Is there a gap in a qubit chain with the move 0110 ↔ 1100?

Each site of an infinite chain has the states |0⟩, |1⟩, and H = Σhᵢ, where hᵢ acts on 4 consecutive sites as P₁ + P₂, with orthogonal projectors on
P₁: 2|0110⟩ − 3|1100⟩
P₂: |0001⟩
Bound Δ, the infimum of the positive spectrum over all finite defects and domain walls between zero-energy states.

All bounds are rounded outwards (lower ones down, upper ones up). The percentage width comes from the printed bounds, as does the percentage after “at least”, which is rounded down.

The moves conserve the count N(1). Up to period 3, the repeating patterns on which no term acts are 0, 1, 01 and 001.

Upper bounds. H maps a finite defect in such patterns only to other shapes and positions of it, and any positive level among these is at least Δ (z is the Bloch phase per step, tried at ±1). A search of hundreds of defects for low levels gave these examples:
- …000 11 000… only hops, in steps of 1. On it 13H = 26 − 6z − 6z⁻¹. At z = 1 this is 14/13.
- …0101 100 111…, …1010 0110 111… and …0101 11000 111… form a closed class, which stays in place. On it 13H = [[13,−6,−6], [−6,4,0], [−6,0,22]]. Here the lowest level is (13 − 3√17)/13 ≤ 0.04852.
- …111 000 111…, …111 01100 111…, …111 00110 111…, …111 0110110 111… and …111 0111100 111… form a closed class, which stays in place. On it 13H = [[22,−6,0,0,0], [−6,13,−6,0,0], [0,−6,13,−6,0], [0,0,−6,8,−6], [0,0,0,−6,9]]. Here the lowest level is at most 0.0133491.

On 5 sites, h₁+h₂ splits the strings on which it acts into connected classes:
00001 (and 3 more with this spectrum): 1
00110 01100 11000: [[4,−6,0], [−6,13,−6], [0,−6,9]]/13, eigenvalues 0, 7/13, 19/13
01101 11001 (and 1 more with this spectrum): [[4,−6], [−6,9]]/13, eigenvalues 0, 1

On 7 sites, h₁+h₂+h₃+h₄ has these lowest classes:
0000001 (and 22 more with this spectrum): 1
0000110 0001100 0011000 0110000 1100000: [[17,−6,0,0,0], [−6,26,−6,0,0], [0,−6,13,−6,0], [0,0,−6,13,−6], [0,0,0,−6,9]]/13, eigenvalues 0.220, 0.729, 1.13, 1.55, …
0001101 0011001 0110001 1100001: [[17,−6,0,0], [−6,13,−6,0], [0,−6,26,−6], [0,0,−6,22]]/13, characteristic polynomial 2197x⁴ − 13182x³ + 27625x² − 23556x + 6592, eigenvalues 0.550, 1.35, 1.65, 2.45
0011010 0110010 1100010 (and 2 more with this spectrum): [[4,−6,0], [−6,13,−6], [0,−6,22]]/13, characteristic polynomial (x − 1)(169x² − 338x + 16), eigenvalues (13 − 3√17)/13, 1, (13 + 3√17)/13
0100110 0101100 0111000: [[4,−6,0], [−6,13,−6], [0,−6,9]]/13, eigenvalues 0, 7/13, 19/13
0110110 0111100 1100110 1101100 1111000: [[8,−6,−6,0,0], [−6,9,0,0,0], [−6,0,13,−6,0], [0,0,−6,13,−6], [0,0,0,−6,9]]/13, eigenvalues 0, 0.308, 0.795, 1.21, 1.69
1000110 1001100 1011000 1110000: [[17,−6,0,0], [−6,13,−6,0], [0,−6,13,−6], [0,0,−6,9]]/13, characteristic polynomial 2197x⁴ − 8788x³ + 11570x² − 5564x + 729, eigenvalues 0.207, 0.677, 1.32, 1.79

Lower bounds. Let εₘ be the least nonzero level of m consecutive terms with open ends. Terms more than 3 apart commute, so their products are ≥ 0, and ‖h‖ ≤ 1. Squaring the block and adding its translates, as Knabe did, then gives Δ ≥ (mεₘ − 3²)/(m − 3), which no length below makes positive. More flexibly, a semidefinite program makes Σᵢⱼhᵢhⱼ/(m − |i − j|) − γΣhᵢ/m + Y⊗1 − 1⊗Y ≥ 0 on the block, where Y acts on the excited states of m − 1 terms, within each class of strings that they connect. Over all translates Y cancels and only distant products are missing, so H² ≥ γH and Δ ≥ γ.
m | largest matrix | εₘ ≥ | in the class of | unknowns in Y | γ | seconds
4 | 5 | 0.0485 | 0011010 | 34 | fails (≈ −0.51) | 0.03
5 | 9 | 0.0133 | 01101101 | 99 | fails (≈ −0.17) | 0.07
6 | 14 | 0.0133 | 011011010 | 276 | fails (≈ −0.17) | 0.1
7 | 20 | 0.00957 | 0110110110 | 720 | fails (≈ −0.064) | 0.3
8 | 28 | 0.00957 | 10110110110 | 1850 | 0.0133490 | 6
9 | 48 | 0.00957 | 010110110110 | – | not run | 0.2

What mattered at m = 8. Each version of that inequality is limited by a worst block state (uncertified), whose products at distance 0, 1, … add up to about the best γ, in units of its energy. With Y = 0 it has 3, 1, 18, 17, 26, 18, 11, 6% of its energy on successive terms (averaged over degenerate states), whereas Y forces equal shares.
version | % of its energy in the leading parts of h | products by distance | γ
Y = 0 | P₁: 69, P₂: 31 | 1.000, −0.291, −0.798, −0.208, ≈0, ≈0, ≈0, ≈0 | none
no products beyond distance 3 | P₁: 72, P₂: 28 | 1.000, −0.280, −0.610, −0.197 | none
full | P₁: 68, P₂: 32 | 1.0000, −0.2585, −0.6365, −0.0916, ≈0, ≈0, ≈0, ≈0 | 0.0133490

So 0.0133490 ≤ Δ ≤ 0.0133491, a width of under 0.001% of the upper bound. The level ε₉ ≤ 0.00958, with ≈0, ≈0, 4, ≈0, 37, 19, 35, <1, 5% of its energy on successive terms (averaged over its degenerate states), lies at least 28% below Δ: the ends put it inside the bulk gap.